Testing second-order perturbation theory for a three-term power-law potential in five dimensions

(a) A particle in five dimensions has H = −∇² + V with V = r²/5 − 2r − 12/r (ħ²/2m = 1). E₀ is its lowest energy. Let C be the energy through second order in P = r²/5 − 2r. First order is too high and the second-order term is negative, which suggests E₀ ≥ C. Prove or refute this.
(b) A particle in five dimensions has H = −∇² + V with V = r²/5 − 2r − 24/r (ħ²/2m = 1). E₀ is its lowest energy with angular momentum ℓ = 2. The rest is as in (a).
(c) A particle in five dimensions has H = −∇² + V with V = r²/5 − 2r − 30/r (ħ²/2m = 1). E₀ is its lowest energy with angular momentum ℓ = 3. The rest is as in (a).

Bounds are rounded outwards (lower ones down, upper ones up), and in the proof C is rounded towards E₀. Gaps and percentages come from the rounded numbers as printed.

(a) The ground state has no node, so work among radial states. Here ∇²ψ = ψ″ + 4ψ′/r, with weight r⁴.

Without P the state is φ = e^(−3r), at energy −9. Averaging over the normalized φ², ⟨rⁿ⁺¹⟩/⟨rⁿ⟩ = (n + 5)/6, so ⟨r⟩ = 5/6, ⟨r²⟩ = 5/6, ⟨r³⟩ = 35/36, ⟨r⁴⟩ = 35/27 and ⟨r⁵⟩ = 35/18. Then the first order is ⟨r²/5 − 2r⟩ = 1/6 − 5/3 = −3/2. The correction gφ solves −∇²g + 6g′ = −r²/5 + 2r − 3/2, and matching powers gives g = 3r²/20 − r³/90. The second order is
  ⟨g(P + 3/2)⟩ = ⟨−r⁵/450 + 47r⁴/900 − 19r³/60 + 9r²/40⟩ = −7/1620 + 329/4860 − 133/432 + 3/16 = −277/4860
so C = −9 − 3/2 − 277/4860 = −51307/4860 > −10.55700.

The state ψ = e^(−ar) has ⟨rⁿ⁺¹⟩/⟨rⁿ⟩ = (n + 5)/(2a), and kinetic energy a². So ⟨H⟩ = a² + 3/(2a²) − 5/a − 6a, which has a minimum near a = 2.74, and a = 11/4 gives E₀ ≤ 121/16 + 24/121 − 20/11 − 33/2 = −20439/1936 < −10.55733. That is less than C, so the claim is false.

A valid lower bound. For real W(r), integrating ‖ψ′ + Wψ‖² by parts gives H = A†A + U, with A = d/dr + W and U = V + div W − W², where div W = W′ + 4W/r (it is enough to treat ψ that vanish near r = 0). As A†A ≥ 0, E₀ ≥ inf U, and a number lies under U if the difference can be written with no negative term. With W = br + a, U = (1/5 − b²)r² − (2ab + 2)r + 5b − a² + (4a − 12)/r, and inf U is largest near a = 3.00 and b = −0.300. For W = 3 − 3r/10,
  div W = 12/r − 3/2 and W² = 9r²/100 − 9r/5 + 9
  U = 11r²/100 − r/5 − 21/2
  U + 233/22 = 11r²/100 − r/5 + 1/11 = (11/100)(r − 10/11)² ≥ 0
so E₀ ≥ −233/22 > −10.59091.

So −10.59091 ≤ E₀ ≤ −10.55733, a gap of 0.45% of the kinetic energy (7.47). Numerically (uncertified) E₀ ≈ −10.568756. On the same scale the lower bound misses it by 0.30%, and the upper by 0.15%. C ≈ −10.556996 lies above the numerical E₀ by 0.16% of that scale.

(b) Writing ψ = r²Yf(r), with Y a spherical harmonic, makes f a radial function in 9 dimensions, with ∇²f = f″ + 8f′/r and weight r⁸.

Without P the state is φ = e^(−3r), at energy −9. Averaging over the normalized φ², ⟨rⁿ⁺¹⟩/⟨rⁿ⟩ = (n + 9)/6, so ⟨r⟩ = 3/2, ⟨r²⟩ = 5/2, ⟨r³⟩ = 55/12, ⟨r⁴⟩ = 55/6 and ⟨r⁵⟩ = 715/36. Then the first order is ⟨r²/5 − 2r⟩ = 1/2 − 3 = −5/2. The correction gφ solves −∇²g + 6g′ = −r²/5 + 2r − 5/2, and matching powers gives g = 5r²/36 − r³/90. The second order is
  ⟨g(P + 5/2)⟩ = ⟨−r⁵/450 + r⁴/20 − 11r³/36 + 25r²/72⟩ = −143/3240 + 11/24 − 605/432 + 125/144 = −383/3240
so C = −9 − 5/2 − 383/3240 = −37643/3240 > −11.6183.

Take f = φ = e^(−7r/3)/r^(1/3), so that f′/φ = −7/3 − 1/(3r). Averaging over the normalized φ², ⟨rⁿ⁺¹⟩/⟨rⁿ⟩ = (3n + 25)/14, so ⟨1/r²⟩ = 98/209, ⟨1/r⟩ = 7/11, ⟨r⟩ = 25/14 and ⟨r²⟩ = 25/7. Then
  kinetic = ⟨49/9 + 14/(9r) + 1/(9r²)⟩ = 49/9 + 98/99 + 98/1881 = 4067/627
  potential = ⟨r²/5 − 2r − 24/r⟩ = 5/7 − 25/7 − 168/11 = −1396/77
and E₀ ≤ 4067/627 − 1396/77 = −51103/4389 < −11.6434. That is less than C, so the claim is false.

A valid lower bound. For real W(r), integrating ‖f′ + Wf‖² by parts gives H = A†A + U, with A = d/dr + W and U = V + div W − W², where div W = W′ + 8W/r (it is enough to treat f that vanish near r = 0). With W = br + a, U = (1/5 − b²)r² − (2ab + 2)r + 9b − a² + (8a − 24)/r, and inf U is largest near a = 3.00 and b = −0.254. For W = 3 − r/4,
  div W = 24/r − 9/4 and W² = r²/16 − 3r/2 + 9
  U = 11r²/80 − r/2 − 45/4
  U + 515/44 = 11r²/80 − r/2 + 5/11 = (11/80)(r − 20/11)² ≥ 0
so E₀ ≥ −515/44 > −11.7046.

So −11.7046 ≤ E₀ ≤ −11.6434, a gap of 0.91% of the kinetic energy (6.69). Numerically (uncertified) E₀ ≈ −11.64617. On the same scale the lower bound misses it by 0.87%, and the upper by 0.041%. C ≈ −11.61821 lies above the numerical E₀ by 0.42% of that scale.

(c) Writing ψ = r³Yf(r), with Y a spherical harmonic, makes f a radial function in 11 dimensions, with ∇²f = f″ + 10f′/r and weight r¹⁰.

Without P the state is φ = e^(−3r), at energy −9. Averaging over the normalized φ², ⟨rⁿ⁺¹⟩/⟨rⁿ⟩ = (n + 11)/6, so ⟨r⟩ = 11/6, ⟨r²⟩ = 11/3, ⟨r³⟩ = 143/18, ⟨r⁴⟩ = 1001/54 and ⟨r⁵⟩ = 5005/108. Then the first order is ⟨r²/5 − 2r⟩ = 11/15 − 11/3 = −44/15. The correction gφ solves −∇²g + 6g′ = −r²/5 + 2r − 44/15, and matching powers gives g = 2r²/15 − r³/90. The second order is
  ⟨g(P + 44/15)⟩ = ⟨−r⁵/450 + 11r⁴/225 − 202r³/675 + 88r²/225⟩ = −1001/9720 + 11011/12150 − 14443/6075 + 968/675 = −6809/48600
so C = −9 − 44/15 − 6809/48600 > −12.074.

Take f = φ = e^(−2r)/r, so that f′/φ = −2 − 1/r. Averaging over the normalized φ², ⟨rⁿ⁺¹⟩/⟨rⁿ⟩ = (n + 9)/4, so ⟨1/r²⟩ = 2/7, ⟨1/r⟩ = 1/2, ⟨r⟩ = 9/4 and ⟨r²⟩ = 45/8. Then
  kinetic = ⟨4 + 4/r + 1/r²⟩ = 4 + 2 + 2/7 = 44/7
  potential = ⟨r²/5 − 2r − 30/r⟩ = 9/8 − 9/2 − 15 = −147/8
and E₀ ≤ 44/7 − 147/8 = −677/56 < −12.089. That is less than C, so the claim is false.

A valid lower bound. For real W(r), integrating ‖f′ + Wf‖² by parts gives H = A†A + U, with A = d/dr + W and U = V + div W − W², where div W = W′ + 10W/r (it is enough to treat f that vanish near r = 0). With W = kr + b + a/r, U = (1/5 − k²)r² − (2bk + 2)r − 2ak − b² + 11k + (−2ab + 10b − 30)/r + (9a − a²)/r², and inf U is largest near a = 0.257, b = 2.62 and k = −0.0950. For W = −r/10 + 79/30 + 1/(4r),
  div W = −11/10 + 79/(3r) + 9/(4r²) and W² = r²/100 − 79r/150 + 1549/225 + 79/(60r) + 1/(16r²)
  U = 19r²/100 − 221r/150 − 3593/450 − 299/(60r) + 35/(16r²)
  r²(U + 97/8) = 19r⁴/100 − 221r³/150 + 7453r²/1800 − 299r/60 + 35/16 = (19/100)(r² − 221r/57 + 10/3)² + (121/6840)(r − 247/121)² + 233/87120 ≥ 0
so E₀ ≥ −97/8 = −12.125.

So −12.125 ≤ E₀ ≤ −12.089, a gap of 0.55% of the kinetic energy (6.52). Numerically (uncertified) E₀ ≈ −12.1029. On the same scale the lower bound misses it by 0.34%, and the upper by 0.21%. C ≈ −12.0734 lies above the numerical E₀ by 0.45% of that scale.